Masses 1, 5 and 10 with charges 1, 2 and 3 in a 3D trap, at coupling 0.2

In the 3D continuum (ħ = 1), with no exchange symmetry imposed,
H = p₁²/2 + p₂²/10 + p₃²/20 + r₁²/2 + r₂² + 3r₃²/2 + 0.4/r₁₂ + 0.6/r₁₃ + 1.2/r₂₃.
Bound the lowest energy E.

Final and intermediate bounds are rounded outwards (lower ones down, upper ones up), with their coefficients rounded in the safe direction. Gaps come from the printed bounds.

1. No repulsion. Dropping the positive repulsion leaves independent oscillators, so E ≥ (3/2)(1 + √10/5 + √30/10) ≥ 3.270.

2. Tangents. By convexity in r², g/r ≥ 3g/(2d) − gr²/(2d³):
d = 1.6: 0.4/r₁₂ ≥ 0.375 − 0.098r₁₂²/2
d = 1.5: 0.6/r₁₃ ≥ 0.6 − 0.178r₁₃²/2
d = 1.2: 1.2/r₂₃ ≥ 1.5 − 0.695r₂₃²/2
The potential is then at least 2.475 + Σ Kᵢⱼrᵢ·rⱼ/2, with K = [0.724, 0.098, 0.178; 0.098, 1.207, 0.695; 0.178, 0.695, 2.127].

3. A sum of squares. For symmetric B and the mass matrix M, Σ ‖(∇ⱼ + (Br)ⱼ)ψ‖²/(2mⱼ) ≥ 0 says that the kinetic energy plus r·BM⁻¹Br/2 is at least (3/2)Σ Bᵢᵢ/mᵢ. B = [0.84, 0.07, 0.13; 0.07, 2.38, 0.74; 0.13, 0.74, 4.46] leaves
K − BM⁻¹B = [0.01573, −0.00374, 0.00046; −0.00374, 0.01446, 0.00362; 0.00046, 0.00362, 0.01142],
which is diagonally dominant, hence nonnegative. Dropping it, E ≥ 2.475 + (3/2)(0.84 + 2.38/5 + 4.46/10) = 5.118.

4. A Gaussian trial state. In exp(−r·Cr/20), ⟨pᵢ²⟩ = 0.15Cᵢᵢ, and each Cartesian component has the covariance 5C⁻¹. A component of rᵢⱼ has the variance σ² = 5(C⁻¹ᵢᵢ + C⁻¹ⱼⱼ − 2C⁻¹ᵢⱼ), and ⟨1/rᵢⱼ⟩ = √(2/π)/σ. Take C = [8, 1, 2; 1, 22, 10; 2, 10, 41], whose leading minors are 8, 175, 6327, with C⁻¹ = [802, −21, −34; −21, 324, −78; −34, −78, 175]/6327.
Kinetic energy: 0.075(8 + 22/5 + 41/10) = 1.2375
Trap: (15/2)(802 + 2·324 + 3·175)/6327 ≤ 2.3412
Repulsion: √(2530.8/π)·(0.4/√1168 + 0.6/√1045 + 1.2/√655) ≤ 2.1899
So E ≤ 1.2375 + 2.3412 + 2.1899 ≤ 5.769.

Result: 5.118 ≤ E ≤ 5.769. The gap is 26.1% of the trial energy's rise above step 1, 2.499.

Second case. With no exchange symmetry imposed,
H = p₁²/2 + p₂²/10 + p₃²/20 + r₁²/2 + r₂² + 3r₃²/2 + 1/r₁₂ + 1.5/r₁₃ + 3/r₂₃.

1. No repulsion. As in the last case.

2. Tangents. By convexity in r², g/r ≥ 3g/(2d) − gr²/(2d³):
d = 1.8: 1/r₁₂ ≥ 0.8333 − 0.172r₁₂²/2
d = 1.7: 1.5/r₁₃ ≥ 1.3235 − 0.306r₁₃²/2
d = 1.5: 3/r₂₃ ≥ 3 − 0.889r₂₃²/2
The potential is then at least 5.1568 + Σ Kᵢⱼrᵢ·rⱼ/2, with K = [0.522, 0.172, 0.306; 0.172, 0.939, 0.889; 0.306, 0.889, 1.805].

3. A sum of squares. B = [0.71, 0.13, 0.25; 0.13, 2, 1.09; 0.25, 1.09, 3.87] leaves
K − BM⁻¹B = [0.00827, 0.00045, 0.00341; 0.00045, 0.00329, −0.00133; 0.00341, −0.00133, 0.00719],
which is diagonally dominant, hence nonnegative. Dropping it, E ≥ 5.1568 + (3/2)(0.71 + 2/5 + 3.87/10) ≥ 7.402.

4. A Gaussian trial state. Take C = [7, 2, 3; 2, 18, 13; 3, 13, 35], whose leading minors are 7, 122, 3081, with C⁻¹ = [461, −31, −28; −31, 236, −85; −28, −85, 122]/3081.
Kinetic energy: 0.075(7 + 18/5 + 35/10) = 1.0575
Trap: (15/2)(461 + 2·236 + 3·122)/3081 ≤ 3.1622
Repulsion: √(1232.4/π)·(1/√759 + 1.5/√639 + 3/√528) ≤ 4.4801
So E ≤ 1.0575 + 3.1622 + 4.4801 ≤ 8.700.

Result: 7.402 ≤ E ≤ 8.700. The gap is 23.9% of the trial energy's rise above step 1, 5.43.

Third case. With no exchange symmetry imposed,
H = p₁²/2 + p₂²/10 + p₃²/20 + r₁²/2 + r₂² + 3r₃²/2 + 2/r₁₂ + 3/r₁₃ + 6/r₂₃.

1. No repulsion. Dropping the positive repulsion leaves independent oscillators, so E ≥ (3/2)(1 + √10/5 + √30/10) ≥ 3.27.

2. Tangents. By convexity in r², g/r ≥ 3g/(2d) − gr²/(2d³):
d = 2: 2/r₁₂ ≥ 1.5 − 0.25r₁₂²/2
d = 2: 3/r₁₃ ≥ 2.25 − 0.375r₁₃²/2
d = 1.82: 6/r₂₃ ≥ 4.945 − 0.996r₂₃²/2
The potential is then at least 8.695 + Σ Kᵢⱼrᵢ·rⱼ/2, with K = [0.375, 0.25, 0.375; 0.25, 0.754, 0.996; 0.375, 0.996, 1.629].

3. A sum of squares. B = [0.59, 0.22, 0.34; 0.22, 1.58, 1.42; 0.34, 1.42, 3.32] leaves
K − BM⁻¹B = [0.00566, 0.0024, −0.00096; 0.0024, 0.00468, 0.00104; −0.00096, 0.00104, 0.00788],
which is diagonally dominant, hence nonnegative. Dropping it, E ≥ 8.695 + (3/2)(0.59 + 1.58/5 + 3.32/10) ≥ 10.55.

4. A Gaussian trial state. Take C = [5, 2, 4; 2, 16, 15; 4, 15, 31], whose leading minors are 5, 76, 1215, with C⁻¹ = [271, −2, −34; −2, 139, −67; −34, −67, 76]/1215.
Kinetic energy: 0.075(5 + 16/5 + 31/10) ≤ 0.848
Trap: (15/2)(271 + 2·139 + 3·76)/1215 ≤ 4.797
Repulsion: √(486/π)·(2/√414 + 3/√415 + 6/√349) ≤ 7.049
So E ≤ 0.848 + 4.797 + 7.049 ≤ 12.70.

Result: 10.55 ≤ E ≤ 12.70. The gap is 22.8% of the trial energy's rise above step 1, 9.43.